Three-index conditions on a few orbitals: GaF⁻, (9e, 7o)

The bond length is set to 1.85 Å. H is the Coulomb Hamiltonian of 9 electrons in the 7 natural orbitals of a ²B₁ CASSCF/cc-pVDZ solution, with 16 inner orbitals (9 a₁, 1 a₂, 3 b₁, 3 b₂) kept full. This finite model is defined by its integrals in double precision, and its lower bounds say nothing about the continuum.

Orbitals (C2v labels; main atomic weights; outer means beyond the valence shells):
1 (a₁): σ on F; F 2s 84%
2 (b₁), 3 (b₂): F 2pπ
4 (a₁): σ on F; F 2p 83%, Ga 4p 11%
5 (b₁): Ga 4pπ
6 (a₁): partly outer F pσ
7 (b₂): outer F pπ

The determinant Φ with occupations |2222100⟩ and unpaired spins up lies at −2022.6764 hartree. E is H's lowest doublet eigenvalue, in millihartree (mEh) from there, and −E will be called the correlation energy. On which orbitals must T1 and T2′ be imposed to mend the DQG lower bound?

Energy bounds are rounded outwards (lower ones down, upper ones up). The gaps and percentages that follow come from the printed numbers.

⟨H⟩ is linear in the one- and two-electron density matrices (the moments), so its minimum under conditions that every state obeys is a lower bound, here certified in interval arithmetic. The minimizing moments are called the optimum. With annihilators a, occupations n = a†a and their total N, ⟨B†B⟩ ≥ 0 for any linear combination B of monomials aa (D), a†a† (Q) or a†a (G). For aaa (T1) or a†aa (T2), the three-electron terms cancel in ⟨B†B + BB†⟩ ≥ 0. T2′ is ⟨B†B + CC†⟩ ≥ 0, where C is of type a†aa and B adds single annihilators to it. With S_z = S = 1/2, the sum rules are ⟨X(N↑ − 5)⟩ = ⟨X(N↓ − 4)⟩ = ⟨XS₊⟩ = 0 for X = 1 or a†a.

Full CI (124 ²B₁ functions) gives a state Ψ with the leading weights |2222100⟩ 0.980, |2211111⟩ 0.0079, |2220120⟩ 0.0051, |2202102⟩ 0.0042, |2121210⟩ 0.00089, |2112201⟩ 0.00073 and occupations 2.000, 1.998, 1.982, 1.981, 1.002, 0.020, 0.018. Ψ proves E ≤ −56.1583 and is numerically exact, so a lower bound's gap to that is its own slack. DQG gives E ≥ −57.263 in 0.6 s, a gap of 1.1047 mEh, or 2.0% of the correlation energy.

Restricted to k orbitals, T1 and T2′ are matrices with one row for each operator, or C(2k,3) + 2k C(2k,2) + 2k rows. The DQG optimum, with (uncertified) occupations 2.000, 1.998, 1.982, 1.980, 1.002, 0.021, 0.019, violates them by over 10⁻⁵ on 6 of the 21 pairs, 25 of the 35 triples and 35 of the 35 quadruples of orbitals. An eigenvalue is the least value of a condition's mean square over B with coefficients of norm 1. Each line below adds the conditions on one of the most violated sets to DQG, or on all sets of a size at once, as separate matrices.
orbitals | rows | lowest eigenvalue | E ≥ | DQG gap closed
{2,5} | 32 | −0.00012 | −57.254 | 0.8%
{1,4} | 32 | −0.00005 | −57.256 | 0.6%
{4,6,7} | 116 | −0.00039 | −57.229 | 3.1%
{3,6,7} | 116 | −0.00037 | −57.235 | 2.5%
{1,4,6} | 116 | −0.00015 | −57.198 | 5.9%
{3,4,6,7} | 288 | −0.00041 | −57.085 | 16%
{1,3,6,7} | 288 | −0.00041 | −57.159 | 9.4%
{1,4,6,7} | 288 | −0.00041 | −57.137 | 11%
{4,5,6,7} | 288 | −0.00039 | −57.229 | 3.1%
all pairs | 672 | – | −57.221 | 3.8%
all triples | 4060 | – | −57.098 | 15%

Now grow the best of those quadruples, 3 [F 2pπ], 4 [σ on F], 6 [partly outer F pσ] and 7 [outer F pπ], by adding each time the orbital that exposes the lowest eigenvalue. The DQG optimum violates T1 on the set. For B = a₆↓a₄↓a₃↓ (braces are anticommutators), {B†, B} = n₃↓n₄↓n₆↓ + (1−n₃↓)(1−n₄↓)(1−n₆↓) = 1 − n₃↓ − n₄↓ − n₆↓ + n₃↓n₄↓ + n₃↓n₆↓ + n₄↓n₆↓ has the mean 0.00012 in Ψ, but −0.00011 in that optimum.
The DQG optimum violates T2′ on the set. Take B₁ = a†₇↑a₆↓a₄↑ and B₂ = a†₇↓a₆↓a₄↓.
rounded mean of | Ψ | DQG
{B₁†, B₁} = n₄↑n₆↓(1−n₇↑) + (1−n₄↑)(1−n₆↓)n₇↑ = n₇↑ + n₄↑n₆↓ − n₄↑n₇↑ − n₆↓n₇↑ | 0.00352 | 0.00310
{B₂†, B₂} = n₄↓n₆↓(1−n₇↓) + (1−n₄↓)(1−n₆↓)n₇↓ | 0.00054 | 0.00010
{B₁†, B₂} = −[n₆↓ + (1−n₆↓)]a†₄↑a†₇↓a₇↑a₄↓ = −a†₄↑a†₇↓a₇↑a₄↓ | −0.00086 | −0.00112
In the last column the cross term's size exceeds the Cauchy–Schwarz limit √(0.00310×0.00010) = 0.00056. For B = B₁ + 2B₂, ⟨B†B + BB†⟩ = 0.00310 + 4×0.00010 − 4×0.00112 = −0.00098, against 0.00224 in Ψ. With 288 rows on {3,4,6,7} (0.9 s), E ≥ −57.085: 16% of the DQG gap is closed.

Adding orbital 1, 2 or 5 would expose an eigenvalue of −0.00025, −0.00006 or about 0, so 1 [σ on F] is next. The previous optimum violates T1 on the enlarged set. Take B₁ = a₄↓a₃↓a₁↓, B₂ = a₇↓a₆↓a₁↓ and B₃ = a₇↓a₆↓a₄↓.
rounded mean of | Ψ | optimum
{B₁†, B₁} = n₁↓n₃↓n₄↓ + (1−n₁↓)(1−n₃↓)(1−n₄↓) = 1 − n₁↓ − n₃↓ − n₄↓ + n₁↓n₃↓ + n₁↓n₄↓ + n₃↓n₄↓ | 0.982936 | 0.982304
{B₂†, B₂} = n₁↓n₆↓n₇↓ + (1−n₁↓)(1−n₆↓)(1−n₇↓) | 0.001568 | 0.001486
{B₃†, B₃} = n₄↓n₆↓n₇↓ + (1−n₄↓)(1−n₆↓)(1−n₇↓) | 0.000038 | 0.000053
{B₁†, B₂} = [n₁↓ + (1−n₁↓)]a†₃↓a†₄↓a₇↓a₆↓ = a†₃↓a†₄↓a₇↓a₆↓ | −0.037853 | −0.038038
{B₁†, B₃} = [n₄↓ + (1−n₄↓)]a†₁↓a†₃↓a₇↓a₆↓ = a†₁↓a†₃↓a₇↓a₆↓ | 0.004272 | 0.005307
{B₂†, B₃} = [n₆↓n₇↓ − (1−n₆↓)(1−n₇↓)]a†₁↓a₄↓ = −(1 − n₆↓ − n₇↓)a†₁↓a₄↓ | −0.000167 | −0.000139
For B = B₁ + 21B₂ − 19B₃, the last column gives ⟨B†B + BB†⟩ = 0.982304 + 441×0.001486 + 361×0.000053 − 42×0.038038 − 38×0.005307 + 798×0.000139 = −0.031577, against 0.069246 in Ψ.
The previous optimum violates T2′ on the enlarged set. For B = a†₁↓a₇↑a₁↑, {B†, B} = n₁↑(1−n₁↓)n₇↑ + (1−n₁↑)n₁↓(1−n₇↑) = n₁↓ − n₁↑n₁↓ + n₁↑n₇↑ − n₁↓n₇↑ has the mean 0.00001 in Ψ, but −0.00004 in that optimum. With 580 rows on {1,3,4,6,7} (2.0 s), E ≥ −56.834: 39% of the DQG gap is closed.

Adding orbital 2 or 5 would expose an eigenvalue of −0.00007 or −0.00002, so 2 [F 2pπ] is next. The previous optimum violates T1 on the enlarged set. Take B₁ = a₄↓a₁↓a₁↑, B₂ = a₄↓a₂↓a₂↑, B₃ = a₇↑a₆↓a₃↓ and B₄ = a₆↓a₆↑a₄↓, with {B₁†, B₃} = {B₂†, B₃} = 0.
rounded mean of | Ψ | optimum
{B₁†, B₁} = n₁↑n₁↓n₄↓ + (1−n₁↑)(1−n₁↓)(1−n₄↓) = 1 − n₁↑ − n₁↓ − n₄↓ + n₁↑n₁↓ + n₁↑n₄↓ + n₁↓n₄↓ | 0.990109 | 0.989803
{B₂†, B₂} = n₂↑n₂↓n₄↓ + (1−n₂↑)(1−n₂↓)(1−n₄↓) | 0.988918 | 0.988690
{B₃†, B₃} = n₃↓n₆↓n₇↑ + (1−n₃↓)(1−n₆↓)(1−n₇↑) | 0.005164 | 0.005397
{B₄†, B₄} = n₄↓n₆↑n₆↓ + (1−n₄↓)(1−n₆↑)(1−n₆↓) | 0.000262 | 0.000243
{B₁†, B₂} = [n₄↓ + (1−n₄↓)]a†₁↑a†₁↓a₂↓a₂↑ = a†₁↑a†₁↓a₂↓a₂↑ | 0.000106 | 0.000126
{B₁†, B₄} = [n₄↓ + (1−n₄↓)]a†₁↑a†₁↓a₆↓a₆↑ = a†₁↑a†₁↓a₆↓a₆↑ | −0.006741 | −0.006526
{B₂†, B₄} = [n₄↓ + (1−n₄↓)]a†₂↑a†₂↓a₆↓a₆↑ = a†₂↑a†₂↓a₆↓a₆↑ | −0.007929 | −0.009371
{B₃†, B₄} = −[n₆↓ + (1−n₆↓)]a†₃↓a†₇↑a₆↑a₄↓ = −a†₃↓a†₇↑a₆↑a₄↓ | −0.000815 | −0.000828
For B = B₁ + B₂ + 17B₃ + 110B₄, the last column gives ⟨B†B + BB†⟩ = 0.989803 + 0.988690 + 289×0.005397 + 12100×0.000243 + 2×0.000126 − 220×0.006526 − 220×0.009371 − 3740×0.000828 = −0.115282, against 0.366335 in Ψ.
The previous optimum violates T2′ on the enlarged set. Take B₁ = a†₆↑a₆↓a₃↓, B₂ = a†₂↑a₃↓a₂↓, B₃ = a†₇↑a₇↓a₃↓ and B₄ = a†₁↑a₃↓a₁↓.
rounded mean of | Ψ | optimum
{B₁†, B₁} = n₃↓(1−n₆↑)n₆↓ + (1−n₃↓)n₆↑(1−n₆↓) = n₆↑ − n₃↓n₆↑ + n₃↓n₆↓ − n₆↑n₆↓ | 0.005226 | 0.005426
{B₂†, B₂} = (1−n₂↑)n₂↓n₃↓ + n₂↑(1−n₂↓)(1−n₃↓) | 0.000371 | 0.000431
{B₃†, B₃} = n₃↓(1−n₇↑)n₇↓ + (1−n₃↓)n₇↑(1−n₇↓) | 0.000296 | 0.000305
{B₄†, B₄} = (1−n₁↑)n₁↓n₃↓ + n₁↑(1−n₁↓)(1−n₃↓) | 0.000050 | 0.000051
{B₁†, B₂} = −[n₃↓ + (1−n₃↓)]a†₂↑a†₆↓a₆↑a₂↓ = −a†₂↑a†₆↓a₆↑a₂↓ | −0.000071 | −0.000117
{B₁†, B₃} = [n₃↓ + (1−n₃↓)]a†₆↓a†₇↑a₇↓a₆↑ = a†₆↓a†₇↑a₇↓a₆↑ | −0.001115 | −0.001192
{B₁†, B₄} = −[n₃↓ + (1−n₃↓)]a†₁↑a†₆↓a₆↑a₁↓ = −a†₁↑a†₆↓a₆↑a₁↓ | 0.000011 | 0.000010
{B₂†, B₃} = −[n₃↓ + (1−n₃↓)]a†₂↓a†₇↑a₇↓a₂↑ = −a†₂↓a†₇↑a₇↓a₂↑ | −0.000055 | −0.000108
{B₂†, B₄} = [n₃↓ + (1−n₃↓)]a†₁↑a†₂↓a₂↑a₁↓ = a†₁↑a†₂↓a₂↑a₁↓ | 0.000002 | 0.000002
{B₃†, B₄} = −[n₃↓ + (1−n₃↓)]a†₁↑a†₇↓a₇↑a₁↓ = −a†₁↑a†₇↓a₇↑a₁↓ | 0.000032 | 0.000033
For B = B₁ + B₂ + 4B₃ − 2B₄, the last column gives ⟨B†B + BB†⟩ = 0.005426 + 0.000431 + 16×0.000305 + 4×0.000051 − 2×0.000117 − 8×0.001192 − 4×0.000010 − 8×0.000108 − 4×0.000002 − 16×0.000033 = −0.000269, against 0.000467 in Ψ. With 1,024 rows on {1,2,3,4,6,7} (3.1 s), E ≥ −56.760: 46% of the DQG gap is closed.

Orbital 5 [Ga 4pπ] comes last. With 1,652 rows on {1,2,3,4,5,6,7} (6.9 s), E ≥ −56.2695: 90% of the DQG gap is closed, and 0.1112 mEh (0.20% of the correlation energy) is left.

Leaving one orbital out loses part of the full gain, from DQG to T1 and T2′ on all orbitals:
orbital | occupation in Ψ | E ≥ | share of the full gain lost
1 [σ on F] | 2.000 | −56.805 | 54%
2 [F 2pπ] | 1.998 | −56.826 | 56%
3 [F 2pπ] | 1.982 | −57.004 | 74%
4 [σ on F] | 1.981 | −57.042 | 78%
5 [Ga 4pπ] | 1.002 | −56.760 | 49%
6 [partly outer F pσ] | 0.020 | −57.052 | 79%
7 [outer F pπ] | 0.018 | −56.998 | 73%

So 6 of the 7 orbitals, with 62% of the rows, bring 51% of what all 7 gain.